Sobolev-type inequalities for a quartic potential in three dimensions

(a) A particle in three dimensions has H = −∇² + V with V = r⁴/2 + r³/2 + r²/4 (ħ²/2m = 1). E₀ is its lowest energy. Bound E₀ from below by integrals over the classically allowed region.
(b) As in (a), with V = r⁴/2 + 4r³ + r²/4.
(c) As in (a), with V = r⁴/2 + 9r³ + r²/4.

Bounds are rounded outwards (lower ones down, upper ones up), and integrals are rounded up. Gaps and percentages come from the rounded numbers as printed.

(a) The ground state has no node, so work among radial states. Here ∇²ψ = ψ″ + 2ψ′/r, with weight r².

On the line, a well −v binds with energy at most κ², where κ^(2p − 1) = Cₚ∫vᵖ, C₁ = 1/2, C₂ = 3/16 and C₃ = 5/36 (Keller's sharp form of Sobolev's inequality). In the variable ln r, H ≥ μ says that the well r²(μ − V) binds with κ ≤ 1/2. V increases, so for μ = V(R) it is enough that Cₚ∫r^(2p − 1)(μ − V)ᵖ dr over (0, R) is at most (1/2)^(2p − 1).

With r = Rs, μ − V = a(1 − s⁴) + b(1 − s³) + k(1 − s²), where a = R⁴/2, b = R³/2 and k = R²/4. Let Iₚ = ∫r^(2p − 1)(μ − V)ᵖ over (0, R).

I₁ = R²(a/3 + 3b/10 + k/4) = R⁶/6 + 3R⁵/20 + R⁴/16. At R = 1.19, with each term rounded up, that is at most 0.4733 + 0.358 + 0.1254 = 0.9567, within the allowed 1, so E₀ ≥ (1/2)·1.19⁴ + (1/2)·1.19³ + (1/4)·1.19² > 2.19.

I₂ = R⁴(a²/12 + 45ab/308 + 7ak/60 + 9b²/140 + 13bk/126 + k²/24) = R¹²/48 + 45R¹¹/1232 + 103R¹⁰/3360 + 13R⁹/1008 + R⁸/384. At R = 1.19, with each term rounded up, that is at most 0.1681 + 0.2476 + 0.1746 + 0.0618 + 0.0105 = 0.6626, within the allowed 2/3, so E₀ ≥ (1/2)·1.19⁴ + (1/2)·1.19³ + (1/4)·1.19² > 2.19.

I₃ = R⁶(8a³/315 + 1532a²b/23205 + 29a²k/560 + 179ab²/3120 + 155abk/1716 + ak²/28 + b³/60 + 73b²k/1848 + 269bk²/8580 + k³/120) = R¹⁸/315 + 383R¹⁷/46410 + 3637R¹⁶/349440 + 1061R¹⁵/137280 + 53R¹⁴/14784 + 269R¹³/274560 + R¹²/7680. At R = 1.1, with each term rounded up, that is at most 0.0177 + 0.0418 + 0.0479 + 0.0323 + 0.0137 + 0.0034 + 0.0005 = 0.1573, within the allowed 9/40, so E₀ ≥ (1/2)·1.1⁴ + (1/2)·1.1³ + (1/4)·1.1² = 34001/20000 > 1.70.

Upper bound. The mean energy of any trial state is at least E₀. The state ψ = e^(−a²r²/2) has ⟨rⁿ⁺²⟩/⟨rⁿ⟩ = (n + 3)/(2a²) and ⟨r⟩ = 2/(√π·a), and kinetic energy 3a²/2. So ⟨H⟩ = 3a²/2 + 15/(8a⁴) + 2/(√π·a³) + 3/(8a²), which has a minimum near a = 1.28, and a = 5/4 gives E₀ ≤ 75/32 + 96/125 + 128/(125√π) + 6/25 < 3.93.

So 2.19 ≤ E₀ ≤ 3.93, a gap of 45% of the zero-point energy. Numerically (uncertified) E₀ ≈ 3.896. On the same scale the lower bounds 2.19, 2.19 and 1.70 miss it by 44%, 44% and 56%, and the upper by 0.87%.

(b) With r = Rs, μ − V = a(1 − s⁴) + b(1 − s³) + k(1 − s²), where a = R⁴/2, b = 4R³ and k = R²/4.

I₁ = R²(a/3 + 3b/10 + k/4) = R⁶/6 + 6R⁵/5 + R⁴/16. At R = 0.93, with each term rounded up, that is at most 0.1079 + 0.8349 + 0.0468 = 0.9896, within the allowed 1, so E₀ ≥ (1/2)·0.93⁴ + 4·0.93³ + (1/4)·0.93² > 3.807.

I₂ = R⁴(a²/12 + 45ab/308 + 7ak/60 + 9b²/140 + 13bk/126 + k²/24) = R¹²/48 + 45R¹¹/154 + 701R¹⁰/672 + 13R⁹/126 + R⁸/384. At R = 0.9, with each term rounded up, that is at most 0.0059 + 0.0917 + 0.3638 + 0.04 + 0.0012 = 0.5026, within the allowed 2/3, so E₀ ≥ (1/2)·0.9⁴ + 4·0.9³ + (1/4)·0.9² = 68931/20000 > 3.446.

I₃ = R⁶(8a³/315 + 1532a²b/23205 + 29a²k/560 + 179ab²/3120 + 155abk/1716 + ak²/28 + b³/60 + 73b²k/1848 + 269bk²/8580 + k³/120) = R¹⁸/315 + 1532R¹⁷/23205 + 32303R¹⁶/69888 + 19079R¹⁵/17160 + 4705R¹⁴/29568 + 269R¹³/34320 + R¹²/7680. At R = 0.85, with each term rounded up, that is at most 0.0002 + 0.0042 + 0.0344 + 0.0972 + 0.0164 + 0.001 + 0.0001 = 0.1535, within the allowed 9/40, so E₀ ≥ (1/2)·0.85⁴ + 4·0.85³ + (1/4)·0.85² > 2.898.

Upper bound. The state ψ = e^(−a²r²/2) has ⟨rⁿ⁺²⟩/⟨rⁿ⟩ = (n + 3)/(2a²) and ⟨r⟩ = 2/(√π·a), and kinetic energy 3a²/2. So ⟨H⟩ = 3a²/2 + 15/(8a⁴) + 16/(√π·a³) + 3/(8a²), which has a minimum near a = 1.61, and a = 5/3 gives E₀ ≤ 25/6 + 243/1000 + 432/(125√π) + 27/200 < 6.495.

So 3.807 ≤ E₀ ≤ 6.495, a gap of 42% of the zero-point energy. Numerically (uncertified) E₀ ≈ 6.4492. On the same scale the lower bounds 3.807, 3.446 and 2.898 miss it by 41%, 47% and 55%, and the upper by 0.71%.

(c) With r = Rs, μ − V = a(1 − s⁴) + b(1 − s³) + k(1 − s²), where a = R⁴/2, b = 9R³ and k = R²/4.

I₁ = R²(a/3 + 3b/10 + k/4) = R⁶/6 + 27R⁵/10 + R⁴/16. At R = 0.8, with each term rounded up, that is at most 0.0437 + 0.8848 + 0.0256 = 0.9541, within the allowed 1, so E₀ ≥ (1/2)·0.8⁴ + 9·0.8³ + (1/4)·0.8² = 3108/625 > 4.97.

I₂ = R⁴(a²/12 + 45ab/308 + 7ak/60 + 9b²/140 + 13bk/126 + k²/24) = R¹²/48 + 405R¹¹/616 + 3509R¹⁰/672 + 13R⁹/56 + R⁸/384. At R = 0.8, with each term rounded up, that is at most 0.0015 + 0.0565 + 0.5607 + 0.0312 + 0.0005 = 0.6504, within the allowed 2/3, so E₀ ≥ (1/2)·0.8⁴ + 9·0.8³ + (1/4)·0.8² = 3108/625 > 4.97.

I₃ = R⁶(8a³/315 + 1532a²b/23205 + 29a²k/560 + 179ab²/3120 + 155abk/1716 + ak²/28 + b³/60 + 73b²k/1848 + 269bk²/8580 + k³/120) = R¹⁸/315 + 1149R¹⁷/7735 + 54205R¹⁶/23296 + 280317R¹⁵/22880 + 7895R¹⁴/9856 + 807R¹³/45760 + R¹²/7680. At R = 0.75, with each term rounded up, that is at most 0.0001 + 0.0012 + 0.0234 + 0.1638 + 0.0143 + 0.0005 + 0.0001 = 0.2034, within the allowed 9/40, so E₀ ≥ (1/2)·0.75⁴ + 9·0.75³ + (1/4)·0.75² = 2097/512 > 4.09.

Upper bound. The state ψ = e^(−a²r²/2) has ⟨rⁿ⁺²⟩/⟨rⁿ⟩ = (n + 3)/(2a²) and ⟨r⟩ = 2/(√π·a), and kinetic energy 3a²/2. So ⟨H⟩ = 3a²/2 + 15/(8a⁴) + 36/(√π·a³) + 3/(8a²), which has a minimum near a = 1.86, and a = 9/5 gives E₀ ≤ 243/50 + 3125/17496 + 500/(81√π) + 25/216 < 8.64.

So 4.97 ≤ E₀ ≤ 8.64, a gap of 43% of the zero-point energy. Numerically (uncertified) E₀ ≈ 8.580. On the same scale the lower bounds 4.97, 4.97 and 4.09 miss it by 42%, 42% and 52%, and the upper by 0.70%.